Gap of a frustration-free condensate with 3 modes

N bosons with annihilators a, b, c have the Hamiltonian H/N, where H = B₁†B₁ + B₂†B₂ and
B₁ = 2ab − c²
B₂ = 2ac − b²
Bound the least nonzero level Δ as N → ∞.

All bounds are rounded outwards (lower ones down, upper ones up). The percentage width comes from the printed bounds.

H is a sum of positive terms hᵢⱼ, one for each pair of particles. On monomials in the creation operators it acts by differentiation, and is an integer matrix. Two particles: H = [[4,−4], [−2,2]] on ab,c²; H = [[4,−4], [−2,2]] on ac,b²; and H = 0 on any other pair. So a pair term has norm 6.

Upper bounds. A condensate φ on which every B vanishes has zero energy. Move one boson to an eigenvector of the weighted sum of ∇B∇Bᵀ/|φ|². That state is an eigenstate of H/N up to an error of order 1/√N, so each nonzero eigenvalue x is at least Δ. For example, by amplitudes a:b:c,
1:0:0 has [[0,0,0], [0,4,0], [0,0,4]], x(x − 4)² = 0, so Δ ≤ 4.
1:2:2 has [[32,−8,−8], [−8,20,−16], [−8,−16,20]]/9, x(x − 4)² = 0, so Δ ≤ 4.

Lower bounds. H² sums products of pair terms that coincide (≥ 0), share one particle (T) or are disjoint (R ≥ 0). If T + tR ≥ κH for n particles and some fixed t, averaging over the n-subsets of N particles gives T + tR(n − 3)/(N − 3) ≥ κH(N − 2)/(n − 2). For large N the left side is at most H², so Δ ≥ κ/(n − 2). For n = 3, κ is the least generalized eigenvalue away from the zero mode. On the class of connected states on which H acts, leaving out repeated spectra:
a²b,ac²,b²c: H = [[8,−4,0], [−4,10,−4], [0,−4,2]], T = [[32,−48,16], [−48,72,−24], [16,−24,8]], κ(κ − 8) = 0, κ = 0
That proves nothing.
For n = 4, t = 1, κ is the least generalized eigenvalue away from the zero mode. On the classes of connected states on which H acts, leaving out repeated spectra:
a³b,a²c²,ab²c,b⁴,bc³: H = [[12,−4,0,0,0], [−6,18,−4,0,0], [0,−8,14,−24,−12], [0,0,−2,12,0], [0,0,−4,0,6]], T + R = [[96,−96,16,0,0], [−144,272,−104,96,48], [48,−208,240,−480,−168], [0,16,−40,120,24], [0,32,−56,96,48]], (κ − 4)(κ − 12)(κ² − 22κ + 48) = 0, κ = 11 − √73
a²bc,ab³,ac³,b²c²: H = [[16,−12,−12,0], [−4,18,0,−4], [−4,0,18,−4], [0,−6,−6,4]], T + R = [[256,−336,−336,96], [−112,288,72,−64], [−112,72,288,−64], [48,−96,−96,40]], (κ − 4)(κ − 12)(κ − 22) = 0, κ = 4
So Δ ≥ 1.22.

Lower bounds on Δ as n grows. Knabe's version uses only the n-particle gap ε and the pair term's norm, and the other columns are κ/(n − 2):
n | largest matrix | gap ε of H ≥ | Knabe (ε − 6)/(n − 2) | t = 0 | t = 1 | t = 100 | seconds
3 | 3 | 6 | none | none | none | none | 0.01
4 | 5 | 8.455 | 1.2275 | none | 1.2279 | 2 | 0.02
5 | 7 | 12 | 2 | 1.03 | 2 | 3.40 | 0.03
7 | 12 | 20.17 | 2.834 | 1.51 | 2.834 | 3.922 | 0.03
10 | 22 | 33.28 | 3.41 | 1.73 | 3.41 | 3.9917 | 0.03
15 | 45 | 53.74 | 3.67 | 1.84 | 3.67 | 3.9966 | 0.06
25 | 117 | 93.86 | 3.82 | 1.91 | 3.82 | 3.9981 | 0.1

So 3.9981 ≤ Δ ≤ 4, a width of 0.048% of the upper bound. A worst state (uncertified) at n = 25, t = 100 has mean composition 44:29:27%, against 11:44:44% (100% in all before rounding) for the nearest tied best condensate above.